The mixture A₃B₂ in a three-dimensional trap, with Gaussian forces

Three bosons A of mass 1 and two bosons B of mass 1 move in ℝ³, each with p²/2m + ½mx² (ħ = ω = 1). A pair at distance r has V = −2 exp(−r²) for AA, V = −8 exp(−r²) for AB and V = 2 exp(−r²) for BB. E is the ground-state energy.

Bounds, including those on the pairs' levels, are rounded outwards (lower ones down, upper ones up). The gap and percentages come from the printed numbers.

The total mass is 3 + 2 = 5. Post's identity makes H − 3/2 a sum of pair terms ½wp² + ½kr² + V, with k = mm′/5 and w = (m + m′)²/(5mm′). Bazley's projection certifies their levels.
pair | number | k | w | √(wk) | first order | level ≥
AA | 3 | 1/5 | 4/5 | 0.4000 | 0.6000 − 0.3849 | 0.0142
AB | 6 | 1/5 | 4/5 | 0.4000 | 0.6000 − 1.5396 | −3.3760
BB | 1 | 1/5 | 4/5 | 0.4000 | 0.6000 + 0.3849 | 0.8520
So E ≥ 1.5 + 3 × 0.0142 − 6 × 3.3760 + 0.8520 = −17.8614.

The internal kinetic energy of A₃ and B₂ can be reshared, since any normalized mix of pᵢ − P/N, pⱼ − P′/N′ and two species' relative momentum is conjugate to r, with P and P′ their total momenta. A share s from N bosons of total mass M gives like pairs w = 4s/M, and n unlike pairs √w = Σ√(s(N − 1)²/Mn) + √((M + M′)²/5MM′n). A gives 0.273 (was 3/5) to AA and 0.727 (was 2/5) to AB; B gives 0.988 (was 3/5) to AB and 0.012 (was 2/5) to BB (0.39 s to optimize).
pair | w, rounded down | √(wk) | first order | level ≥
AA | 0.273 × 4/3 ≥ 0.36400 | 0.2698 | 0.4047 − 0.5555 | −0.4817
AB | [√(0.727 × 2/9) + √(0.988 × 1/12) + √(5/36)]² ≥ 1.1269 | 0.4747 | 0.7121 − 1.2910 | −2.6940
BB | 0.012 × 2 ≥ 0.024000 | 0.06928 | 0.1039 + 1.2802 | 0.4825
Now E ≥ 1.5 − 3 × 0.4817 − 6 × 2.6940 + 0.4825 = −15.6266.

From above take exp(−½Σar²), with a = 0.67 for AA, 1.2 for AB and 0.37 for BB. A pair has ⟨r²⟩ = (3/2)R and ⟨exp(−r²)⟩ = (1 + R)^(−3/2), where R is its resistance in a network of conductances a. Modes within A have stiffness 3 × 0.67 + 2 × 1.2 = 4.41 and within B have stiffness 3 × 1.2 + 2 × 0.37 = 4.34. Energies are rounded up.
pair | R | (3/4)a(1/m + 1/m′) | (3/4)kR | ⟨V⟩ | all such pairs
AA | 2/4.41 ≈ 0.4535 | 1.0050 | 0.0681 | −1.1413 | −0.2046
AB | (2/3)/4.41 + (1/2)/4.34 + 1/7.200 ≈ 0.40527 | 1.8000 | 0.0608 | −4.8023 | −17.6490
BB | 2/4.34 ≈ 0.4608 | 0.5550 | 0.0692 | 1.1328 | 1.7570
With the centre of mass, E ≤ −14.5966.

So −15.6266 ≤ E ≤ −14.5966. The gap 1.0300 is 3.1% of the trial state's Σ|⟨V⟩| = 33.4, and resharing closed 68% of Post's. Gaussians of the unrounded widths overshoot the reshared levels by totals of 0.0314 for AA, 0.2278 for AB and 0.7586 for BB, leaving 0.0122 for the trial state's extra kinetic energy and rounding. Attraction wins, as E is below the free 7.5. Without the trap this state has internal energy −16.734 or less, so some of the atoms bind by themselves.

Changing only AB gives:
V for AB | A's share to AB | Post | reshared | upper
8 exp(−r²) | 0.13 | 8.894 | 9.197 | 11.752
−4 exp(−r²) | 0.559 | −3.191 | −2.447 | −1.666
−16 exp(−r²) | 0.844 | −52.554 | −47.537 | −46.338